From D towards DQG, one inequality at a time: triplet SH⁺ at 2.8 Å, (6e, 5o)

The bond is stretched from 1.38 to 2.8 Å. H is the Coulomb Hamiltonian of 6 electrons in the 5 natural orbitals of a ³A₂ CASSCF/cc-pVDZ solution, with 5 inner orbitals (3 a₁, 1 b₁, 1 b₂) kept full. This finite model is defined by its integrals in double precision, and its lower bounds say nothing about the continuum.

Orbitals (C2v labels; main atomic weights):
1 (a₁): S 3sσ
2 (a₁): σ; S 3p 59%, H 1s 41%
3 (b₁), 4 (b₂): S 3pπ
5 (a₁): σ*; H 1s 58%, S 3p 40%

The determinant Φ with occupations |22110⟩ and unpaired spins up lies at −397.5378 hartree. E is H's lowest triplet eigenvalue, in millihartree (mEh) from there, and −E will be called the correlation energy. Starting from the D lower bound, how much does each short violated inequality of type Q or G buy?

Energy bounds are rounded outwards (lower ones down, upper ones up). The gaps and percentages that follow come from the printed numbers, and are rounded up where marked ≤.

⟨H⟩ is linear in the one- and two-electron density matrices (the moments), so its minimum under conditions that every state obeys is a lower bound, here certified in interval arithmetic. The minimizing moments are called the optimum. With annihilators a, occupations n = a†a and their total N, ⟨B†B⟩ ≥ 0 for any linear combination B of monomials aa (D), a†a† (Q) or a†a (G). With S_z = S = 1, the sum rules are ⟨X(N↑ − 4)⟩ = ⟨X(N↓ − 2)⟩ = ⟨XS₊⟩ = 0 for X = 1 or a†a.

Full CI (12 ³A₂ functions) gives a state Ψ with the leading weights |22110⟩ 0.568, |21111⟩ 0.234, |20112⟩ 0.198 and occupations 2.000, 1.370, 1.000, 1.000, 0.630. With such a weight, Φ may lie well above the Hartree–Fock determinant, which would make relative gaps look smaller. Ψ proves E ≤ −127.1238 and is numerically exact, so a lower bound's gap to that is its own slack. D gives E ≥ −1550.8, a gap of 1120% of the correlation energy, and DQG gives E ≥ −127.1239 (≤ 0.000079%, in 0.05 s). Each step below finds a few monomials that expose a violation in the last optimum, imposes the condition on all their combinations (a small block of its matrix), and minimizes again. Progress is given as a share of the way from D to DQG. Moments are uncertified, and those of the D optimum include the occupations 2.992, 1.076, 0.797, 0.797, 0.338.

Step 1. The optimum violates G on orbital 1 [S 3sσ]. For B = a†₁↑a₁↓, B†B = (1−n₁↑)n₁↓ = n₁↓ − n₁↑n₁↓ has the rounded mean 0.000 in Ψ, but −1.486 in that optimum. Then E ≥ −1264.0, up by 286.8, and 20% of the way.

Step 2. The optimum violates G on orbitals 1 [S 3sσ] and 2 [σ]. For B = a†₁↑a₂↑, B†B = (1−n₁↑)n₂↑ = n₂↑ − n₁↑n₂↑ has the rounded mean 0.000 in Ψ, but −2.675 in that optimum. Then E ≥ −1160.1, up by 103.9, and 27% of the way.

Step 3. The optimum violates G on orbitals 1 [S 3sσ] and 5 [σ*]. For B = a†₁↑a₅↑, B†B = (1−n₁↑)n₅↑ = n₅↑ − n₁↑n₅↑ has the rounded mean 0.000 in Ψ, but −1.400 in that optimum. Then E ≥ −1125.9, up by 34.2, and 30% of the way.

Step 4. The optimum violates G on orbitals 1 [S 3sσ] and 3 [S 3pπ]. For B = a†₁↑a₃↑, B†B = (1−n₁↑)n₃↑ = n₃↑ − n₁↑n₃↑ has the rounded mean 0.000 in Ψ, but −1.702 in that optimum. Then E ≥ −1089.7, up by 36.2, and 32% of the way.

Step 5. The optimum violates G on orbitals 1 [S 3sσ] and 4 [S 3pπ]. For B = a†₁↑a₄↑, B†B = (1−n₁↑)n₄↑ = n₄↑ − n₁↑n₄↑ has the rounded mean 0.000 in Ψ, but −3.291 in that optimum. Then E ≥ −825.7, up by 264.0, and 51% of the way.

Step 6. The optimum violates G on orbitals 1 [S 3sσ], 2 [σ] and 5 [σ*]. Take B₁ = a†₁↑a₂↑ and B₂ = a†₅↑a₂↑.
rounded mean of | Ψ | after step 5
B₁†B₁ = (1−n₁↑)n₂↑ = n₂↑ − n₁↑n₂↑ | 0.000 | 0.000
B₂†B₂ = n₂↑(1−n₅↑) = n₂↑ − n₂↑n₅↑ | 0.626 | −0.502
B₁†B₂ = −n₂↑a†₅↑a₁↑ | 0.001 | −1.726
The last column's −0.502 for B₂ is already impossible, and the cross term makes it worse. For B = B₁ + B₂, ⟨B†B⟩ = 0.000 − 0.502 − 2×1.726 = −3.954, against 0.628 in Ψ. Then E ≥ −775.3, up by 50.4, and 54% of the way.

Step 7. The optimum violates Q on orbitals 1 [S 3sσ], 2 [σ] and 5 [σ*]. Take B₁ = a†₂↑a†₅↑ and B₂ = a†₁↑a†₅↑.
rounded mean of | Ψ | after step 6
B₁†B₁ = (1−n₂↑)(1−n₅↑) = 1 − n₂↑ − n₅↑ + n₂↑n₅↑ | 0.000 | 0.088
B₂†B₂ = (1−n₁↑)(1−n₅↑) = 1 − n₁↑ − n₅↑ + n₁↑n₅↑ | 0.000 | 0.000
B₁†B₂ = −(1 − n₅↑)a†₁↑a₂↑ | 0.000 | 0.999
In the last column B₂ has a mean square of about zero, which by Cauchy–Schwarz leaves no room for such a cross term. For B = B₁ − B₂, ⟨B†B⟩ = 0.088 + 0.000 − 2×0.999 = −1.910, against 0.000 in Ψ. Then E ≥ −736.7, up by 38.6, and 57% of the way.

Step 8. The optimum violates G on orbitals 1 [S 3sσ], 2 [σ] and 5 [σ*]. Take B₁ = a†₅↑a₁↑ and B₂ = a†₂↑a₁↑.
rounded mean of | Ψ | after step 7
B₁†B₁ = n₁↑(1−n₅↑) = n₁↑ − n₁↑n₅↑ | 0.626 | 0.221
B₂†B₂ = n₁↑(1−n₂↑) = n₁↑ − n₁↑n₂↑ | 0.257 | −0.215
B₁†B₂ = −n₁↑a†₂↑a₅↑ | −0.290 | −0.965
The last column's −0.215 for B₂ is already impossible, and the cross term makes it worse. For B = B₁ + B₂, ⟨B†B⟩ = 0.221 − 0.215 − 2×0.965 = −1.924, against 0.303 in Ψ. Then E ≥ −724.4, up by 12.3, and 58% of the way.

Step 9. The optimum violates G on orbitals 1 [S 3sσ], 2 [σ] and 5 [σ*]. Take B₁ = a†₅↑a₁↓ and B₂ = a†₂↑a₁↓.
rounded mean of | Ψ | after step 8
B₁†B₁ = n₁↓(1−n₅↑) = n₁↓ − n₁↓n₅↑ | 0.626 | 0.027
B₂†B₂ = n₁↓(1−n₂↑) = n₁↓ − n₁↓n₂↑ | 0.257 | −0.245
B₁†B₂ = −n₁↓a†₂↑a₅↑ | −0.290 | 0.953
The last column's −0.245 for B₂ is already impossible, and the cross term makes it worse. For B = B₁ − B₂, ⟨B†B⟩ = 0.027 − 0.245 − 2×0.953 = −2.124, against 1.463 in Ψ. Then E ≥ −678.7, up by 45.7, and 61% of the way.

Step 10. The optimum violates G on orbitals 1 [S 3sσ] and 3 [S 3pπ]. Take B₁ = a†₃↑a₁↑ and B₂ = a†₁↓a₃↓.
rounded mean of | Ψ | after step 9
B₁†B₁ = n₁↑(1−n₃↑) = n₁↑ − n₁↑n₃↑ | 0.058 | 0.020
B₂†B₂ = (1−n₁↓)n₃↓ = n₃↓ − n₁↓n₃↓ | 0.000 | 0.001
B₁†B₂ = a†₁↑a₃↑a†₁↓a₃↓ = a†₁↑a†₁↓a₃↓a₃↑ | 0.000 | −0.826
In the last column the cross term's size exceeds the Cauchy–Schwarz limit √(0.020×0.001) = 0.004. For B = B₁ + B₂, ⟨B†B⟩ = 0.020 + 0.001 − 2×0.826 = −1.631, against 0.058 in Ψ. Then E ≥ −628.9, up by 49.8, and 65% of the way.

Some later steps, taken in the same way:
step | type | the block's lowest eigenvalue | E ≥ | of the way | gap over −E
15 | G | −0.52 | −491.2 | 74% | 286%
20 | G | −0.72 | −412.7 | 80% | 225%
30 | G | −0.29 | −282.9 | 89% | 123%
40 | Q | −0.23 | −233.6 | 93% | 84%

At step 10, withdrawing the block of step 1, 2, 3, 4, 5, 6, 7, 8, 9 or 10 would cost 104.9, under 0.1, 91.8, 28.5, 34.4, 32.3, 30.1, 21.0, 55.2 or 49.8 mEh. After step 40, the whole matrices still have an eigenvalue of −0.61 in Q and −1.1 in G.